Two electrons on a ring with a lattice of four wells

Two electrons (ħ = m = 1) move in the continuum on a ring of circumference 8, with −4 ≤ x ≤ 4, in the potential v(x) = −0.2 cos(πx). They have the softened Coulomb repulsion w(r) = 1/√(r² + 0.0625) along the chord r = (8/π)|sin(πΔx/8)|. E is the lowest singlet without flux. What does a flux Φ of half a quantum do?

Bounds, including those on w and one-electron levels, are rounded outwards (lower ones down, upper ones up). Gaps come from the printed numbers.

The lowest one-electron levels are:
Φ | orbital | free wavenumber | energy to first order in v | certified at least
0 | 1 | 0 | 0 + 0 | −0.005
0 | 2, 3 | ±(1/4)π | 0.308 + 0 ± 0 | 0.303, 0.303
0 | 4, 5 | ±(1/2)π | 1.234 + 0 ± 0.100 | 1.132, 1.332
½ | 1, 2 | ±(1/8)π | 0.077 + 0 ± 0 | 0.072, 0.072
Dropping w gives E ≥ −2 × 0.005 = −0.010, and w ≥ w(8/π) ≥ 0.390 raises that to 0.380.

A preliminary trial state gives E ≤ 0.61. Bazley's inequality w ≥ P[P(w + c)⁻¹P]⁻¹P − c holds for any projection P and shift c > 0. If P keeps the orbital products with energy under the cutoff 0.61 + c, all others stay at or above 0.61, and a finite matrix gives the bound. For the orbitals (1,1) alone, ⟨w⟩ ≈ 0.926 would become 1/0.7163 − 0.7 ≈ 0.696 at c = 0.7. The cutoff 1.31 keeps seven singlets and gives 0.600.

Rayleigh–Ritz gives upper bounds, and gaps are relative to w's effect, 0.614.
c | cutoff | states | lower | upper | gap | time
0.7 | 1.31 | 7 | 0.6009 | 0.6062 | 0.86% | 40 ms
3 | 3.61 | 21 | 0.6031 | 0.6044 | 0.21% | 40 ms
10 | 10.61 | 59 | 0.60367 | 0.60384 | 0.028% | 40 ms
30 | 30.61 | 160 | 0.603750 | 0.603764 | 0.0023% | 70 ms
So 0.603750 ≤ E ≤ 0.603764.

The same method encloses the other states.
state | bound without w | main orbitals and weight | lower | upper | minus E
lowest triplet at Φ = 0 | 0.298 | degenerate | 0.7745896 | 0.7745945 | [0.1708256, 0.1708445]
lowest singlet at Φ = ½ | 0.144 | degenerate | 0.757189 | 0.757203 | [0.153425, 0.153453]
lowest triplet at Φ = ½ | 0.144 | degenerate | 0.6212003 | 0.6212052 | [0.0174363, 0.0174552]
The flux raises the ground state by between 0.0174363 and 0.0174552. The ground state is a singlet at Φ = 0 and a triplet at Φ = ½.

Other repulsions give:
w | ground state at Φ = 0 | at Φ = ½ | shift
0.1/√(r² + 0.0625) | singlet [0.07806, 0.07808] | triplet [0.19459, 0.19460] | [0.11651, 0.11654]
0.25/√(r² + 0.0625) | singlet [0.18841, 0.18844] | triplet [0.26738, 0.26740] | [0.07894, 0.07899]
0.5/√(r² + 0.0625) | singlet [0.34251, 0.34253] | triplet [0.38702, 0.38703] | [0.04449, 0.04452]
1.5/√(r² + 0.0625) | singlet [0.84217, 0.84219] | triplet [0.85028, 0.85029] | [0.00809, 0.00812]